Three strictly correlated electrons in a dot of 13 squares

In the continuous plane, the density ρ is constant on unit squares, listed with their lowest corners: A (0,0) 0.3, B (1,0) 0.8, C (2,0) 0.3, D (3,0) 0.2, E (0,1) 0.2, F (1,1) 0.3, G (2,1) 0.2, H (3,1) 0.1, J (0,2) 0.1, K (1,2) 0.2, L (2,2) 0.1, M (3,2) 0.1, P (0,3) 0.1. Pairs at distance d repel with w = 1/d. V is the least mean repulsion of any plan, a joint distribution of the 3 positions with density ρ.

Bounds on V are rounded outwards (lower ones down, upper ones up). Gaps come from the printed numbers.

With ∫rρ = (5.2, 3.6) and ∫r²ρ = 18.800, the mean d² of a pair is at most (18.800 − 40/3) ≈ 5.467, which would need a fixed centre of mass. As w is falling and convex in d², V ≥ 1.283.

A plan on cell centres becomes a continuous one, with the same distances, when all particles slide together across their cells. This one gives V ≤ 1.672:
probability | cells | d² | repulsion, rounded
0.1 | ABL | 1, 8, 5 | 1.000 + 0.354 + 0.447 = 1.801
0.2 | ACF | 4, 2, 2 | 0.500 + 0.707 + 0.707 = 1.914
0.1 | BCJ | 1, 5, 8 | 1.000 + 0.447 + 0.354 = 1.801
0.2 | BDK | 4, 4, 8 | 0.500 + 0.500 + 0.354 = 1.354
0.1 | BEG | 2, 2, 4 | 0.707 + 0.707 + 0.500 = 1.914
0.1 | BEH | 2, 5, 9 | 0.707 + 0.447 + 0.333 = 1.487
0.1 | BFM | 1, 8, 5 | 1.000 + 0.354 + 0.447 = 1.801
0.1 | BGP | 2, 10, 8 | 0.707 + 0.316 + 0.354 = 1.377

For a lower bound, take any plan and round each coordinate up or down at random, independently and without bias, to a mesh of spacing h. That adds a variance of h²/6 on average, so if w″ ≤ κ the repulsion rises by at most κh²/6 for each pair and axis, or κh² in all. Lowering 1/d to (3c² − d²)/(2c³) for d < c makes κ = 2/c³. Whatever the plan, each cell's weight goes equally to its corners, giving node occupations m. So for any potential u on the nodes, the rounded plan costs at least the mesh bound, Σmu + min(repulsion − Σu), minimized over all their configurations. For h = 1 and c = 2.2, with an optimal u rounded:
y = 0, x = 0, 1, 2, 3, 4: m = 0.075, 0.275, 0.275, 0.125, 0.05; u = 0.331, 0.554, 0.589, 0.432, 0.208
y = 1, x = 0, 1, 2, 3, 4: m = 0.125, 0.4, 0.4, 0.2, 0.075; u = 0.407, 0.668, 0.733, 0.505, 0.243
y = 2, x = 0, 1, 2, 3, 4: m = 0.075, 0.2, 0.2, 0.125, 0.05; u = 0.331, 0.56, 0.602, 0.444, 0.208
y = 3, x = 0, 1, 2, 3, 4: m = 0.05, 0.1, 0.075, 0.05, 0.025; u = 0.152, 0.306, 0.341, 0.23, 0.095
y = 4, x = 0, 1: m = 0.025, 0.025; u = 0, 0.078
Rounded down, Σmu is 1.5367 and the minimum is −0.2309, with particles at (0, 0), (3, 0) and (2, 2).

Finer meshes, with upper bounds from sliding plans across cells of side h (the best of which stands for V in gap/V), give
h | nodes | c | mesh bound | κh², rounded up | V ≥ | V ≤ | gap/V | time
1 | 22 | 2.2 | 1.305 | 0.188 | 1.117 | 1.672 | 37% | 0.02 s
1/2 | 69 | 1.8 | 1.421 | 0.086 | 1.335 | 1.533 | 13% | 0.08 s
1/3 | 142 | 1.7 | 1.448 | 0.046 | 1.402 | 1.516 | 7.6% | 0.4 s
1/4 | 241 | 1.6 | 1.466 | 0.031 | 1.435 | 1.509 | 4.9% | 2 s
1/6 | 517 | 1.5 | 1.481 | 0.017 | 1.464 | 1.505 | 2.7% | 21 s

Averages over the finest plan (uncertified):
one electron in | the others' centre | nearest neighbour
A, around (0.5, 0.5) | (2.2, 1.4) | 1.6
B, around (1.5, 0.5) | (1.9, 1.6) | 1.6
C, around (2.5, 0.5) | (1.2, 1.7) | 1.6
D, around (3.5, 0.5) | (1.3, 1.1) | 2.1
E, around (0.5, 1.5) | (2.3, 1.1) | 1.7
F, around (1.5, 1.5) | (2.2, 0.8) | 1.5
G, around (2.5, 1.5) | (1.0, 1.1) | 1.6
H, around (3.5, 1.5) | (1.2, 0.9) | 2.1
J, around (0.5, 2.5) | (2.1, 0.7) | 2.1
K, around (1.5, 2.5) | (1.8, 0.6) | 1.9
L, around (2.5, 2.5) | (1.3, 0.7) | 2.0
M, around (3.5, 2.5) | (1.3, 0.8) | 2.5
P, around (0.5, 3.5) | (1.8, 0.7) | 2.7